An electron around a charged core in a spherical shell: local-energy bounds

In effective atomic units, H = −½∇² + 1/r acts in the 3D continuum region 1 < r < 2, with ψ = 0 on both walls. Bound E, the lowest level with ℓ = 0, from both sides. Levels are counted within that sector.

Bounds, including intermediate ones, are rounded outwards (lower ones down, upper ones up). Gaps and shortfalls come from the printed numbers.

Since 1/r ≥ 0.5, and the lowest level without it is at least 4.934, E ≥ 5.434.

Put r = 1 + x and write the radial function as f(x)/r. On 0 < x < 1,
  Hf = [−(1 + x)f″ + 2f]/(2 + 2x).
The boundary conditions are f(0) = 0 and f(1) = 0. If f > 0 inside, E lies between the extremes of the local energy e = Hf/f (Barta). For e to stay finite, f needs f″(0) = 0 and f″(1) = 0.

Degree 4 allows:
  f = x(1 − x)(1 + x − x²) = x − 2x³ + x⁴,
  f′ = 1 − 6x² + 4x³,
  f″ = −12x + 12x²,
  (2 + 2x)·Hf = 14x − 16x³ + 2x⁴,
  e = (7 + 7x − x²)/(1 + 2x − x³).
Expand both polynomials in x^j(1 − x)^(3 − j):
j | numerator | denominator | ratio
0 | 7 | 1 | 7.00
1 | 28 | 5 | 5.60
2 | 34 | 7 | 4.86
3 | 13 | 2 | 6.50
The denominators are positive, so f has no other zero and e is a weighted mean of the ratios. Rows 2 and 0, rounded outwards, prove 4.85 ≤ E ≤ 7.00. Subdivision sharpens that to 5.45 ≤ E ≤ 7.00, with e least near x = 0.55.

Degree 8 does better:
  f = x(1 − x)(168 + 168x − 90x² − 118x³ + 13x⁴ + 44x⁵ − 13x⁶) = 168x − 258x³ − 28x⁴ + 131x⁵ + 31x⁶ − 57x⁷ + 13x⁸,
  f′ = 168 − 774x² − 112x³ + 655x⁴ + 186x⁵ − 399x⁶ + 104x⁷,
  f″ = −1548x − 336x² + 2620x³ + 930x⁴ − 2394x⁵ + 728x⁶,
  (2 + 2x)·Hf = 1884x + 1884x² − 2800x³ − 3606x⁴ + 1726x⁵ + 1728x⁶ − 842x⁷ + 26x⁸,
  e = (942 + 1884x + 484x² − 1319x³ − 456x⁴ + 408x⁵ − 13x⁶)/(168 + 336x + 78x² − 208x³ − 105x⁴ + 57x⁵ + 31x⁶ − 13x⁷).
Expand both polynomials in x^j(1 − x)^(7 − j):
j | numerator | denominator | ratio
0 | 942 | 168 | 5.60714
1 | 8478 | 1512 | 5.60714
2 | 31570 | 5622 | 5.61544
3 | 62331 | 11102 | 5.61439
4 | 69758 | 12443 | 5.60620
5 | 44008 | 7842 | 5.61183
6 | 14477 | 2580 | 5.61124
7 | 1930 | 344 | 5.61047
Rows 4 and 2 prove 5.60620 ≤ E ≤ 5.61544. Subdivision sharpens that to 5.60714 ≤ E ≤ 5.61181, with e least at x = 0.

The next level in the sector is Δ ≈ 14.8 higher. Polynomials fitted to flatten e about a numerical solution's energy, checked exactly, give:
degree | lower | upper | gap/Δ | seconds
6 | 5.580 | 5.643 | 0.0043 | 0.007
8 | 5.6104 | 5.6117 | 8.8e-5 | 0.008
10 | 5.611032 | 5.611044 | 8.1e-7 | 0.01

At E ≈ 5.611 the eigenfunction's series begins x − 1.54x³ − 0.167x⁴ + 0.809x⁵, and f/168 begins x − 1.54x³ − 0.167x⁴ + 0.780x⁵. The printed f of degree 8 has ⟨r⟩ ≈ 1.502, against 1.502 for the eigenfunction (both uncertified). Its bounds are 3.2e-4 Δ apart, while its mean energy agrees with E to 1e-8 Δ. The comparison bound falls short of the best upper bound by 0.012 Δ (potential's minimum).

Local-energy bounds on the same level as the outer wall moves:
outer wall's r | lower | upper
1.7 | 10.818 | 10.819
1.9 | 6.790 | 6.791
2 | 5.611 | 5.612
2.3 | 3.538 | 3.539